The occupation of π₇ in 2-naphthol from energy bounds alone

2-Naphthol, C₁₀H₈O, has the SMILES Oc1ccc2ccccc2c1, whose order numbers its heavy atoms. It is held planar, with these (y, z) in Å: O1 (−0.84, 3.53), C2 (−0.31, 2.27), C3 (1.09, 2.05), C4 (1.59, 0.77), C5 (0.72, −0.36), C6 (1.21, −1.69), C7 (0.34, −2.76), C8 (−1.06, −2.54), C9 (−1.56, −1.26), C10 (−0.69, −0.13), C11 (−1.19, 1.20), H on O1 (−0.11, 4.17). The other hydrogens lie on the outer bisectors, with C–H = 1.09 Å. Ĥ is the Coulomb Hamiltonian of 6 of its 12 valence π electrons (70 electrons in all are frozen) in 8 orbitals: π₄² π₅² π₆² of Hartree–Fock (RHF) in 6-31G, and the 5 virtual π combinations closest to the STO-3G space. Its rounded integrals define a finite-basis problem, not the continuum one. Energies are in mEh, with totals counted from E(RHF) = −458.039 Eh. The Fock levels are π₄ −383 (20% on C11), π₅ −317 (23% on C3), π₆ −280 (21% on C11), π₇ 165 (20% on C4), π₈ 209 (22% on C10), π₉ 287 (17% each on C6 and C9), π₁₀ 370 (19% on C2) and π₁₁ 501 (19% each on C10 and C5). Percentages are uncertified weights of orbitals on atoms and, below, of vectors in excitations i → a of the RHF determinant (only the largest are listed).

ψ is the lowest of 1176 ¹A′ states (in Cs), and A is the occupation of π₇, the number of electrons in that orbital. Operators are projected on these states. Enclose ⟨A⟩ in ψ from the concavity of the lowest energy of Ĥ + λA, using a sharp floor under the second level and these trial states, found anew at each λ in fixed orbitals: configuration interaction truncated by excitation rank. Bounds are rounded outwards. Widths are taken from the printed bounds; other table entries, intermediate steps and diagnostics use unrounded values.

As exceptions, the worked example's bounds on ⟨A⟩, its δ, each λ* and ratios quoted in the text come from the printed numbers. The Ritz bound U is rounded up, and Temple's L down.

The RHF value is 0. A's spectrum lies between A₋ = 0 and A₊ = 2. With ψ as a trial state, the lowest ¹A′ level of Ĥ + λA obeys E₀(λ) ≤ E₀(0) + λ⟨A⟩. So ⟨A⟩ is enclosed by a Ritz bound U ≥ E₀(0) and Temple's L = E − σ²/(β − E) ≤ E₀(±λ), where E and σ are a trial state's mean energy and spread. β is the second level (at λ = 0, 38% π₆ → π₈) rounded down, and is proved by an untimed Cholesky factorization after lifting the lowest state. λ is in mEh.

CISDT (466 functions) has U = −52.0. At λ = 500, L = −39.69 − 41.927²/(257 + 39.69) ≈ −45.7, so ⟨A⟩ ≥ (−45.7 + 52.0)/500 ≈ 0.01. At λ = −100, L = −59.03 − 61.197²/(123 + 59.03) ≈ −79.7, so ⟨A⟩ ≤ (−52.0 + 79.7)/100 ≈ 0.28.
λ | E | σ | β | L | ⟨A⟩
−500 | −562.6 | 114 | −506 | −794.2 | ≤ 1.49
−200 | −76.7 | 83.3 | 14 | −153.3 | ≤ 0.51
−100 | −59.0 | 61.2 | 123 | −79.7 | ≤ 0.28
−50 | −55.0 | 56.6 | 163 | −69.8 | ≤ 0.36
−20 | −53.1 | 54.6 | 184 | −65.8 | ≤ 0.69
0 | −52.0 | 53.5 | 195 | −63.7 | –
100 | −47.8 | 49.2 | 229 | −56.6 | ≥ −0.05
200 | −44.9 | 46.5 | 243 | −52.5 | ≥ −0.01
500 | −39.7 | 41.9 | 257 | −45.7 | ≥ 0.01
1000 | −35.5 | 38.7 | 264 | −40.5 | ≥ 0.01
2000 | −31.9 | 36.2 | 270 | −36.3 | ≥ 0.00

Summed over excited states, the uncertified curvature −E₀″(0) is χ = 2×0.0898²/394 (39% π₆ → π₁₀) + 2×0.0883²/423 (22% π₆² → π₇²) + 2×0.0640²/530 (30% π₆² → π₇ π₈) + 2×0.105²/544 (20% π₅ π₆ → π₇ π₈) + … ≈ 0.000299. If the uncertainty δ = U − L(0) = 11.7 and χ stayed constant, ±λ would give a width of 2δ/λ + χλ, which is least, 0.17, at λ* = √(23.4/0.000299) ≈ 280. At the two best λ, though, E − L is 5.9 and 21. Of the actual 0.27, rounding aside, about 71% comes from the errors of L, 20% from curvature and the rest from the error of U. Upper bounds E cannot replace L: doing so at λ = ±20 would claim [0.0495, 0.0545], and miss the true 0.0580.

For each trial space, trying round λ in a range set by λ*, the excitation gap and A's spread, and with the width in units of 0.0580, the distance from RHF's 0 to the uncertified true 0.0580:
trial | dimension | ms each | δ | λ* | best λ tried | lower | upper | width
RHF | 1 | <0.1 | 230 | 1200 | 2000, −100 | A₋ | A₊ | 34
CISD | 136 | 2 | 18 | 350 | 1000, −100 | 0.00 | 0.38 | 6.6
CISDT | 466 | 12 | 12 | 280 | 500, −100 | 0.01 | 0.28 | 4.7
CISDTQ | 901 | 72 | 0.38 | 50 | ±50 | 0.045 | 0.078 | 0.57
CISDTQ5 | 1126 | 140 | 0.14 | 31 | 50, −20 | 0.049 | 0.069 | 0.34

From CISDT to CISDTQ5, δ shrinks 86-fold and the width 14-fold. The largest changes of occupation from RHF are π₄ −0.039, π₅ −0.044, π₆ −0.062, π₇ +0.058 and π₈ +0.040 (uncertified).